A particle in a polyiamond of 25 triangles

·· ·· ·· ▲A ▼B ▲C ▼D ▲E ··
·· ▼F ▲G ▼H ▲I ▼J ▲K ▼L ▲M
▼N ▲O ▼P ▲Q ▼R ▲S ▼T ·· ··
▲U ▼V ▲W ▼X ▲Y ·· ·· ·· ··

These equilateral triangles of side 1 are joined along their common edges. Bound the lowest eigenvalue λ₁ of the continuum −∇² with hard walls. How fast do the bounds converge?

Bounds are rounded outwards (lower ones down, upper ones up), and the tabulated levels μ are rounded down. Gaps and errors come from the printed numbers.

The area is 25√3/4, so Faber–Krahn gives λ₁ ≥ 1.678. Along the three lattice directions, chord lengths ℓ are at most (4, 4, 3) in G, H, I, J, P, Q and R; (4, 3, 3) in A, B, C, K, S, T and X; (4, 4, 2) in O. Each chord costs at least π²/ℓ², |∇ψ|² is 2/3 of the three squared derivatives' sum, and no triangle, listed or not, has a smaller Σ1/ℓ² than the first, so λ₁ ≥ (2π²/3)(1/16 + 1/16 + 1/9) ≥ 1.553.

Crouzeix–Raviart functions are linear on each triangle and match only at edge midpoints. Their lowest level μ obeys μu = 16u − 4s, where s sums u over the other edges of an edge's two triangles. By Collatz–Wielandt, the largest s/u for any positive u on the 29 inner edges bounds μ from below:

edge | u | s | s/u ≤
AB | 23 | 48 + 31 = 79 | 3.435
AH | 48 | 23 + 67 + 78 = 168 | 3.500
BC | 31 | 23 + 29 + 56 = 108 | 3.484
CD | 29 | 31 + 56 + 14 = 101 | 3.483
CJ | 56 | 31 + 29 + 78 + 59 = 197 | 3.518
DE | 14 | 29 + 20 = 49 | 3.500
EL | 20 | 14 + 38 + 17 = 69 | 3.450
FG | 39 | 67 + 69 = 136 | 3.488
GH | 67 | 48 + 39 + 69 + 78 = 234 | 3.493
GP | 69 | 39 + 67 + 60 + 76 = 242 | 3.508
HI | 78 | 48 + 67 + 78 + 81 = 274 | 3.513
IJ | 78 | 56 + 78 + 81 + 59 = 274 | 3.513
IR | 81 | 78 + 78 + 77 + 52 = 285 | 3.519
JK | 59 | 56 + 78 + 38 + 35 = 207 | 3.509
KL | 38 | 20 + 59 + 35 + 17 = 131 | 3.448
KT | 35 | 59 + 38 + 25 = 122 | 3.486
LM | 17 | 20 + 38 = 58 | 3.412
NO | 28 | 60 + 38 = 98 | 3.500
OP | 60 | 69 + 28 + 38 + 76 = 211 | 3.517
OV | 38 | 28 + 60 + 19 + 26 = 133 | 3.500
PQ | 76 | 69 + 60 + 77 + 61 = 267 | 3.514
QR | 77 | 81 + 76 + 61 + 52 = 270 | 3.507
QX | 61 | 76 + 77 + 33 + 27 = 213 | 3.492
RS | 52 | 81 + 77 + 25 = 183 | 3.520
ST | 25 | 35 + 52 = 87 | 3.480
UV | 19 | 38 + 26 = 64 | 3.369
VW | 26 | 38 + 19 + 33 = 90 | 3.462
WX | 33 | 61 + 26 + 27 = 114 | 3.455
XY | 27 | 61 + 33 = 94 | 3.482

So μ ≥ 16 − 4×183/52 = 25/13, from RS. Liu's bound 1/λ₁ ≤ 1/μ + (0.1893h)² allows for what such functions miss on triangles of side h. With h = 1 it gives λ₁ ≥ 1.799. From above, take a continuous piecewise linear ψ with these values on the lattice with h = 1/2, where dots lie on the wall:

                 ·   ·   ·   ·   ·
               ·   6   8   7   4   ·
     ·   ·   ·   9  14  14  10   5   ·
       ·   4  10  16  17  14   8   2   ·
 ·   ·   ·   9  14  16  14   8   ·   ·   ·
   ·   2   6  11  11   9   6   ·
     ·   4   7   7   ·   ·   ·
   ·   1   3   4   2   ·
 ·   ·   ·   ·   ·   ·   ·

With Σψ² = 3024 and Σψψ′ = 7689 over neighbouring pairs, λ₁ ≤ 32(9072 − 7689)/(9072 + 7689) ≤ 2.641. On finer meshes, the same two methods give:

h | edges | μ | lower | upper | gap/upper | time
1/2 | 133 | 2.24658 | 2.2022 | 2.6308 | 16% | 10 ms
1/4 | 566 | 2.34416 | 2.3319 | 2.4833 | 6.1% | 20 ms
1/8 | 2332 | 2.381554 | 2.37838 | 2.43447 | 2.3% | 50 ms
1/16 | 9464 | 2.39619 | 2.39538 | 2.41709 | 0.90% | 0.5 s (also bounding λ₂ to λ₅)

Given λ₂ ≥ 4.14 from the last mesh, Lehmann–Goerisch with 2229 quartic functions narrows this to 2.40611 ≤ λ₁ ≤ 2.40623.

Against λ₁ ≈ 2.40617, halving h divides the lower bound's error by 2.75, 2.67 and 2.58 in turn, and the upper bound's by 2.91, 2.73 and 2.59. The widest corners are 300°, where ψ grows as r^(3/5), so the factor should tend to 2^(6/5) = 2.30 rather than 4.